Fermions at fillings 1/9, 1/3 and 3/7 of the lowest Landau level, with dipolar repulsion

Spin-polarized fermions on the infinite plane are confined to the lowest Landau level, with ν particles per flux quantum. Lengths are in magnetic lengths. Parallel dipoles stand side by side in a frozen Gaussian transverse state with oscillator length 0.4. The net contact term is tuned to zero, and the rest falls as 1/r³. The pair potential is v(r) = (4/√π) ∫₀^∞ s² exp(−s²r²) ds/(1 + 0.32s²)^(3/2). We bound ε, the least interaction energy per particle less the uniform mean field, in this projected model.

Bounds are rounded outwards: lower ones and their terms down, and upper ones (the trial states' energies) up. Gaps and percentages come from the printed numbers.

The guiding centres Rⱼ have a structure factor s = ⟨|Σⱼ exp(ik·Rⱼ)|²⟩/N ≥ 0, averaged over angles and without the mean density's peak. Write x = k² and [f] = ∫s f exp(−x/2) dx. A particle has on average aₘ = 2ν − 2(−1)ᵐ + [Lₘ] ≥ 0 partners of relative angular momentum m, with Laguerre's Lₘ(x). The statistics make aₘ = 0 for even m. With U = v̂/(4π), ε = ε₀ + [U]/2, where ε₀ = −½∫U exp(−x/2) dx = −0.586599, rounded down. Since s ≥ 0, any W ≤ U has [W] ≤ [U]. A certificate is a W whose moment the constraints bound from below. Interval arithmetic proves each inequality for all x > 0.

Those are the pair constraints. For three-fermion operators O, ⟨O†O + OO†⟩ ≥ 0 gives matrix conditions on the same unknowns. T2 is for a pair with odd m and a hole with angular momentum j about it, up to some m + j. Its diagonal is aₘ/4 + [ψ] ≥ 1, where ψ = 2(i!/(i + l)!) xˡ Lᵢ⁽ˡ⁾(x)² exp(−x/2), i = min(m, j) and l = |m − j|. T1 is for three particles, up to some total angular momentum, and starts with 3a₁ + a₃ ≥ 16 − 16/(3ν).

ν = 1/9.
W = 0.649L₀ + 0.099L₁ + 0.029L₂ + 0.012L₃ + 0.004L₄ + 0.002L₅ = 0.795 − 0.219x + 0.109x²/2 − 0.048x³/6 + 0.014x⁴/24 − 0.002x⁵/120 ≤ U

x | 0.5 | 1.1 | 2 | 4.9 | 7 | 12.9
U | 0.7113 | 0.6109 | 0.5230 | 0.3816 | 0.3259 | 0.2372
W | 0.6982 | 0.6102 | 0.5198 | 0.3785 | 0.3090 | 0.0657

So [W] = 1.138 − 1.59ν + 0.099a₁ + 0.012a₃ + 0.002a₅, and ε ≥ −0.586599 + 0.480666 = −0.105933.

ν = 1/3. Use T2 for m = 1 and j = 2, with ψ = x(2 − x)² exp(−x/2). The optimum with pair constraints alone violates it, with a₁/4 + [ψ] = 0.851.
W = 0.611L₀ + 0.0765L₁ + 0.012L₂ + 0.002L₃ + 0.006ψ = 0.7015 − 0.1065x + 0.018x²/2 − 0.002x³/6 + 0.006ψ ≤ U

x | 0.5 | 1 | 2.3 | 4 | 5.5 | 7 | 12.2
U | 0.7113 | 0.6241 | 0.5014 | 0.4139 | 0.3634 | 0.3259 | 0.2448
W | 0.6557 | 0.6073 | 0.5005 | 0.4112 | 0.3584 | 0.3144 | 0.1536

So [W] = 1.095 − 1.403ν + 0.075a₁ + 0.002a₃ + 0.006(a₁/4 + [ψ] − 1), and ε ≥ −0.58660 + 0.31366 = −0.27294.

ν = 3/7.
W = 0.609L₀ + 0.074L₁ + 0.014L₂ + 0.004L₃ = 0.701 − 0.114x + 0.026x²/2 − 0.004x³/6 ≤ U

x | 0.5 | 1 | 2 | 2.9 | 4 | 6.4 | 10 | 15
U | 0.7113 | 0.6241 | 0.5230 | 0.4650 | 0.4139 | 0.3397 | 0.2728 | 0.2172
W | 0.6472 | 0.5993 | 0.5197 | 0.4635 | 0.4103 | 0.3291 | 0.1943 | −0.3340

So [W] ≥ 0.50336 + 0.062a₁ + 0.004(3a₁ + a₃ − 32/9), and ε ≥ −0.58660 + 0.25168 = −0.33492.

Upper bounds come from Hartree–Fock states. Uniform occupation gives νε₀, and each density wave adds its direct energy less its exchange. Each crystal starts as named and is iterated towards self-consistency, which changes its pattern where marked.

State | ν = 1/9 | ν = 1/3 | ν = 3/7
uniform occupation | −0.06517 | −0.1955 | −0.2513
stripes | −0.09313 (period 5.2) | −0.2407 (period 3.9) | −0.2939 (period 3.8)
triangular Wigner crystal | −0.09937 | −0.2531 | −0.3020
triangular crystal of 2-particle bubbles | −0.09760 (relaxed to a honeycomb) | −0.2235 | −0.2858

Optimized lower bounds follow, first from the pair constraints up to a given m, and last with one group of them left out.

Constraints | ν = 1/9 | ν = 1/3 | ν = 3/7 | Time
s ≥ 0 alone | −0.58660 | −0.5866 | −0.5866 | –
m ≤ 1 | −0.13785 | −0.2802 | −0.3380 | 0.03 s
m ≤ 3 | −0.10950 | −0.2717 | −0.3358 | 0.03 s
m ≤ 5 | −0.10323 | −0.2717 | −0.3343 | 0.04 s
m ≤ 7 | −0.10118 | −0.2717 | −0.3343 | 0.05 s
m ≤ 11 | −0.10012 | −0.2712 | −0.3340 | 0.07 s
m ≤ 15 | −0.10001 | −0.2709 | −0.3340 | 0.08 s
m ≤ 19 | −0.10001 | −0.2709 | −0.3340 | 0.1 s
pairs and T1 to 15 | −0.10001 | −0.2709 | −0.3325 | 0.2 s
pairs and T2 to 4 | −0.10001 | −0.2702 | −0.3338 | 0.1 s
pairs and T2 to 10 | −0.10001 | −0.2677 | −0.3238 | 0.2 s
pairs and T1 to 15 and T2 to 16 | −0.10000 | −0.2673 | −0.3230 | 0.8 s
m ≤ 19 without the statistics' zeros | −0.10001 | −0.2715 | −0.3352 | –
m ≤ 19 without aₘ ≥ 0 | −0.21045 | −0.3045 | −0.3448 | –

With gaps relative to the best trial state's gain over uniform occupation:
At ν = 1/9, −0.10000 ≤ ε ≤ −0.09937 (1.8%); T1 and T2 close 1.6% of the gap that pairs leave.
At ν = 1/3, −0.2673 ≤ ε ≤ −0.2531 (25%); T1 and T2 close 20% of the gap that pairs leave.
At ν = 3/7, −0.3230 ≤ ε ≤ −0.3020 (41%); T1 and T2 close 34% of the gap that pairs leave.

The first amplitudes at the relaxations' optima are uncertified, and 0 means under 0.0005.

m | 1 | 3 | 5 | 7
pseudopotential Vₘ | 0.117 | 0.0251 | 0.0115 | 0.00692
ν = 1/9: aₘ with pair constraints | 0 | 0 | 0 | 0
with T1 and T2 | 0 | 0 | 0 | 0
in the best trial state | 0 | 0.0007 | 0.01 | 0.06
ν = 1/3: aₘ with pair constraints | 0 | 0.38 | 4.96 | 0.89
with T1 and T2 | 0 | 1.44 | 2.46 | 1.39
in the best trial state | 0.28 | 1.40 | 2.08 | 1.52
ν = 3/7: aₘ with pair constraints | 0 | 2.89 | 3.65 | 0
with T1 and T2 | 0.24 | 3.07 | 1.79 | 0.85
in the best trial state | 0.74 | 2.22 | 2.07 | 1.27